8 repelling beads joined by 7 springs into a tree

Classical beads a to h move in a plane. Each of the springs ab, bc, cd, ch, de, ef, eg has the energy r²/2, and each of the 28 pairs of beads adds 1/r, r being their distance. Springs can cross. Enclose the lowest energy E₀.

Bounds are rounded outwards (lower ones down, upper ones up), the best c down, and energies in other dimensions up. Unless stated otherwise, gaps come from the printed bounds.

For any w > 0, 1/r ≥ m(w) − wr²/2 with m = (3/2)w^(1/3), and equality at w = 1/r³. Giving each pair a weight w leaves Σ m(w) plus a quadratic form in the positions, with the matrix Ω = L − L(w), where L is the springs' graph Laplacian and L(w) that of the weights. So Ω ⪰ 0 proves E₀ ≥ Σ m(w).

Equal weights. The degrees are 1, 2, 3, 2, 3, 1, 1, 1, and det(λ − L) = λ(λ − 1)(λ⁶ − 13λ⁵ + 63λ⁴ − 141λ³ + 147λ² − 63λ + 8). Its lowest nonzero root, 0.2137, must cover the eigenvalue 8w of L(w), so w = 0.02671 (rounded down) and E₀ ≥ 12.55.

Paths. There are 7, 8, 6, 5, 2 pairs at graph distances D = 1, 2, 3, 4, 5. Try w = c/D³. By Cauchy–Schwarz a pair's r² is at most D times the sum of r² along a shortest path, so it loads each spring there by c/D², shared equally among such paths. The loads, divided by c, are
cd: 1 + 3/4 + 5/9 + 5/16 + 2/25 = 2.6981
de: 1 + 3/4 + 4/9 + 5/16 + 2/25 = 2.5869
bc: 1 + 3/4 + 3/9 + 3/16 + 2/25 = 2.3508
ch: 1 + 2/4 + 2/9 + 2/16 = 1.8472
ef eg: 1 + 2/4 + 1/9 + 2/16 + 1/25 = 1.7761
ab: 1 + 1/4 + 2/9 + 1/16 + 2/25 = 1.6147
Loads up to 1 keep Ω ⪰ 0, so c ≈ 0.3706. The unrounded c gives m ≈ 1.0775, 0.5387, 0.3592, 0.2694, 0.2155 and E₀ ≥ 15.78. Testing Ω directly allows c = 0.4487, for 16.82.

Free weights. E is convex in the Gram matrix of the beads, so its minimum in 7 dimensions is easy to find, and its unrounded distances give the best w, here rounded down.
pairs | D | r | w | m | r in 2D
ab | 1 | 1.156 | 0.646 | 1.2967 | 1.16
bc | 1 | 1.382 | 0.378 | 1.0846 | 1.38
cd | 1 | 1.472 | 0.313 | 1.0184 | 1.47
ch | 1 | 1.205 | 0.571 | 1.2444 | 1.20
de | 1 | 1.445 | 0.331 | 1.0376 | 1.45
ef eg | 1 | 1.209 | 0.565 | 1.2401 | 1.21
ac | 2 | 2.538 | 0.0611 | 0.5908 | 2.54
bd | 2 | 2.678 | 0.052 | 0.5599 | 2.68
bh | 2 | 2.046 | 0.116 | 0.7315 | 2.04
ce | 2 | 2.917 | 0.0402 | 0.5138 | 2.92
df dg | 2 | 2.411 | 0.0713 | 0.6220 | 2.41
dh | 2 | 2.278 | 0.0845 | 0.6582 | 2.28
fg | 2 | 1.842 | 0.16 | 0.8143 | 1.84
ad | 3 | 3.793 | 0.0183 | 0.3953 | 3.80
ah | 3 | 3.046 | 0.0353 | 0.4921 | 3.04
be | 3 | 4.075 | 0.0147 | 0.3674 | 4.08
cf cg | 3 | 3.813 | 0.018 | 0.3931 | 3.81–3.82
eh | 3 | 3.605 | 0.0213 | 0.4158 | 3.61
ae | 4 | 5.149 | 0.00732 | 0.2912 | 5.15
bf bg | 4 | 4.931 | 0.00833 | 0.3041 | 4.78–5.09
fh gh | 4 | 4.451 | 0.0113 | 0.3366 | 4.22–4.68
af ag | 5 | 5.973 | 0.00469 | 0.2511 | 5.74–6.21
Ω has the diagonal 0.223, 0.777, 1.601, 1.059, 1.455, 0.161, 0.161, 0.149, and exact elimination finds only the positive pivots 0.223, 0.214, 0.295, 0.203, 0.144, 0.0008, 0.0004. So E₀ ≥ 17.806. Weights of 14 digits (<0.01 s) give 17.8165, and with the best of 150 descents in 2D,
17.8165 ≤ E₀ ≤ 17.8198.

Relative to the upper bound, the gap is 30% with equal weights, 11% with paths, 5.6% with the best c and 0.019% with free weights. The relaxed optimum spans 3 dimensions (numerically), with Σx² = 35.7, 3.45, 1.70 along its principal axes. The trial has Σx² = 35.9, 5.07. Of the gap, from unrounded values, 0.2% is the quadratic form Ω, and the tangents lose 99.8%, led by the rows of fh (56.3%), af (23.8%) and bf (18.8%). The best energies found in 1D (19.5240) and in 3D (17.8166) obey the same bound.